Tsirelson's bound for a Bell operator with 5 + 5 observables

Hermitian operators Aᵢ on one system and Bⱼ on another all square to 1. Let E₀ be the least mean of H over all such operators and all states. Does the bound for numbers ±1 still hold?
  (a) H = A₁(B₁ + B₂ + B₄) + A₂(B₁ + B₂ − B₄ + B₅) + A₃(B₃ + B₄ − B₅) + A₄(B₃ − B₅) + A₅(B₃ + B₅)
  (b) H = A₁(B₁ + B₂ + B₄) + A₂(B₁ − B₂ + B₄ + B₅) + A₃(B₃ + B₄ − B₅) + A₄(B₃ − B₅) + A₅(B₃ + B₅)
  (c) H = A₁(2B₁ + 2B₂ + 2B₄) + A₂(B₁ + 2B₂ − B₄ + 2B₅) + A₃(B₃ − 2B₄ + B₅) + A₄(B₃ + B₅) + A₅(B₃ + B₅)

Bounds are rounded outwards (lower ones down, upper ones up). Percentages come from the rounded numbers as printed.

(a) Write H = Σ AᵢCᵢ. With numbers ±1, the best A's give −Σ|Cᵢ|, and B₁ = 1 loses nothing. The signs of the B's give Σ|Cᵢ| = 8 for +++++, 8 for ++++−, 8 for +++−+, 6 for +++−−, 8 for ++−++, 6 for ++−+−, 10 for ++−−+, 6 for ++−−−, 4 for +−+++, 8 for +−++−, 6 for +−+−+, 4 for +−+−−, 4 for +−−++, 6 for +−−+−, 8 for +−−−+, 4 for +−−−−. So classically H ≥ −10.

For operators, with braces for anticommutators,
  C₁² = 3 + {B₁, B₂} + {B₁, B₄} + {B₂, B₄}
  C₂² = 4 + {B₁, B₂} − {B₁, B₄} + {B₁, B₅} − {B₂, B₄} + {B₂, B₅} − {B₄, B₅}
  C₃² = 3 + {B₃, B₄} − {B₃, B₅} − {B₄, B₅}
  C₄² = 2 − {B₃, B₅}
  C₅² = 2 + {B₃, B₅}
Weights are chosen roughly in proportion to 1/√⟨Cᵢ²⟩ at a numerical minimum of ⟨H⟩. The anticommutators cancel or fit into squares: W = 3C₁² + 2C₂² + 2C₃² + 3C₄² + 6C₅² = 41 + 5{B₁, B₂} + {B₁, B₄} + 2{B₁, B₅} + {B₂, B₄} + 2{B₂, B₅} + 2{B₃, B₄} + {B₃, B₅} − 4{B₄, B₅} = 67 − [(1/2)(2B₃ − 2B₄ − B₅)² + (1/2)(−B₁ − B₂ + 2B₄ + 3B₅)² + (1/8)(−B₁ − B₂ + 4B₅)² + (3/136)(−15B₁ + 17B₂)² + (7/17)B₁²] ≤ 67. As ⟨AᵢCᵢ⟩² ≤ ⟨Cᵢ²⟩, Cauchy–Schwarz gives ⟨H⟩² ≤ (1/3 + 1/2 + 1/2 + 1/3 + 1/6)·67 = 737/6, and E₀ ≥ −11.0831.

In a singlet, spin components along unit vectors a and b have the mean product −a·b, so an Aᵢ along Cᵢ gives minus its length. With Pauli matrices Z and X, take B₁ = Z, B₂ = Z, B₃ = X, B₄ = X, B₅ = (4/5)Z − (3/5)X. Then
  C₁ = 2Z + X, of length √5
  C₂ = (14/5)Z − (8/5)X, of length 2√65/5
  C₃ = −(4/5)Z + (13/5)X, of length √185/5
  C₄ = −(4/5)Z + (8/5)X, of length 4√5/5
  C₅ = (4/5)Z + (2/5)X, of length 2√5/5
and ⟨H⟩ ≤ −10.8645, which breaks the classical bound.

Hence −11.0831 ≤ E₀ ≤ −10.8645, a gap of 25% of the trial state's violation of the classical bound (10.8645 − 10 = 0.8645).

(b) The signs of the B's give Σ|Cᵢ| = 8 for +++++, 8 for ++++−, 4 for +++−+, 6 for +++−−, 8 for ++−++, 6 for ++−+−, 6 for ++−−+, 6 for ++−−−, 8 for +−+++, 8 for +−++−, 6 for +−+−+, 4 for +−+−−, 8 for +−−++, 6 for +−−+−, 8 for +−−−+, 4 for +−−−−. So classically H ≥ −8.

For operators,
  C₁² = 3 + {B₁, B₂} + {B₁, B₄} + {B₂, B₄}
  C₂² = 4 − {B₁, B₂} + {B₁, B₄} + {B₁, B₅} − {B₂, B₄} − {B₂, B₅} + {B₄, B₅}
  C₃² = 3 + {B₃, B₄} − {B₃, B₅} − {B₄, B₅}
  C₄² = 2 − {B₃, B₅}
  C₅² = 2 + {B₃, B₅}
Then W = 2C₁² + 2C₂² + 2C₃² + 3C₄² + 4C₅² = 34 + 4{B₁, B₄} + 2{B₁, B₅} − 2{B₂, B₅} + 2{B₃, B₄} − {B₃, B₅} = 53 − [2(B₂ + B₅)² + (1/2)(2B₃ − 2B₄ + B₅)² + (1/6)(−4B₁ + 2B₄ + 3B₅)² + (2/15)(−4B₁ + 5B₄)² + (1/5)B₁²] ≤ 53. So ⟨H⟩² ≤ (1/2 + 1/2 + 1/2 + 1/3 + 1/4)·53 = 1325/12, and E₀ ≥ −10.5080.

Take B₁ = Z, B₂ = X, B₃ = (4/5)Z + (3/5)X, B₄ = (12/13)Z + (5/13)X, B₅ = (5/13)Z − (12/13)X. Then
  C₁ = (25/13)Z + (18/13)X, of length √949/13
  C₂ = (30/13)Z − (20/13)X, of length 10√13/13
  C₃ = (87/65)Z + (124/65)X, of length √22945/65
  C₄ = (27/65)Z + (99/65)X, of length 9√130/65
  C₅ = (77/65)Z − (21/65)X, of length 7√130/65
and ⟨H⟩ ≤ −10.2801, which breaks the classical bound.

Hence −10.5080 ≤ E₀ ≤ −10.2801, a gap of 10% of the trial state's violation of the classical bound (10.2801 − 8 = 2.2801).

(c) The signs of the B's give Σ|Cᵢ| = 14 for +++++, 8 for ++++−, 16 for +++−+, 6 for +++−−, 12 for ++−++, 14 for ++−+−, 10 for ++−−+, 8 for ++−−−, 6 for +−+++, 8 for +−++−, 12 for +−+−+, 6 for +−+−−, 4 for +−−++, 14 for +−−+−, 6 for +−−−+, 8 for +−−−−. So classically H ≥ −16.

For operators,
  C₁² = 12 + 4{B₁, B₂} + 4{B₁, B₄} + 4{B₂, B₄}
  C₂² = 10 + 2{B₁, B₂} − {B₁, B₄} + 2{B₁, B₅} − 2{B₂, B₄} + 4{B₂, B₅} − 2{B₄, B₅}
  C₃² = 6 − 2{B₃, B₄} + {B₃, B₅} − 2{B₄, B₅}
  C₄² = 2 + {B₃, B₅}
  C₅² = 2 + {B₃, B₅}
Then W = 2C₁² + 2C₂² + 3C₃² + 5C₄² + 5C₅² = 82 + 12{B₁, B₂} + 6{B₁, B₄} + 4{B₁, B₅} + 4{B₂, B₄} + 8{B₂, B₅} − 6{B₃, B₄} + 13{B₃, B₅} − 10{B₄, B₅} = 175 − [(1/18)(18B₃ + 6B₄ − 13B₅)² + (2/9)(−6B₁ + 9B₂ − 2B₄ − 4B₅)² + (1/63)(21B₁ − 26B₄ − 28B₅)² + (1/609)(29B₄ + 21B₅)² + (463/522)B₅²] ≤ 175. So ⟨H⟩² ≤ (1/2 + 1/2 + 1/3 + 1/5 + 1/5)·175 = 910/3, and E₀ ≥ −17.4165.

Take B₁ = Z, B₂ = Z, B₃ = (3/5)Z + (4/5)X, B₄ = −X, B₅ = (4/5)Z + (3/5)X. Then
  C₁ = 4Z − 2X, of length 2√5
  C₂ = (23/5)Z + (11/5)X, of length √26
  C₃ = (7/5)Z + (17/5)X, of length 13√2/5
  C₄ = (7/5)Z + (7/5)X, of length 7√2/5
  C₅ = (7/5)Z + (7/5)X, of length 7√2/5
and ⟨H⟩ = −27√2/5 − 2√5 − √26 ≤ −17.2079, which breaks the classical bound.

Hence −17.4165 ≤ E₀ ≤ −17.2079, a gap of 17% of the trial state's violation of the classical bound (17.2079 − 16 = 1.2079).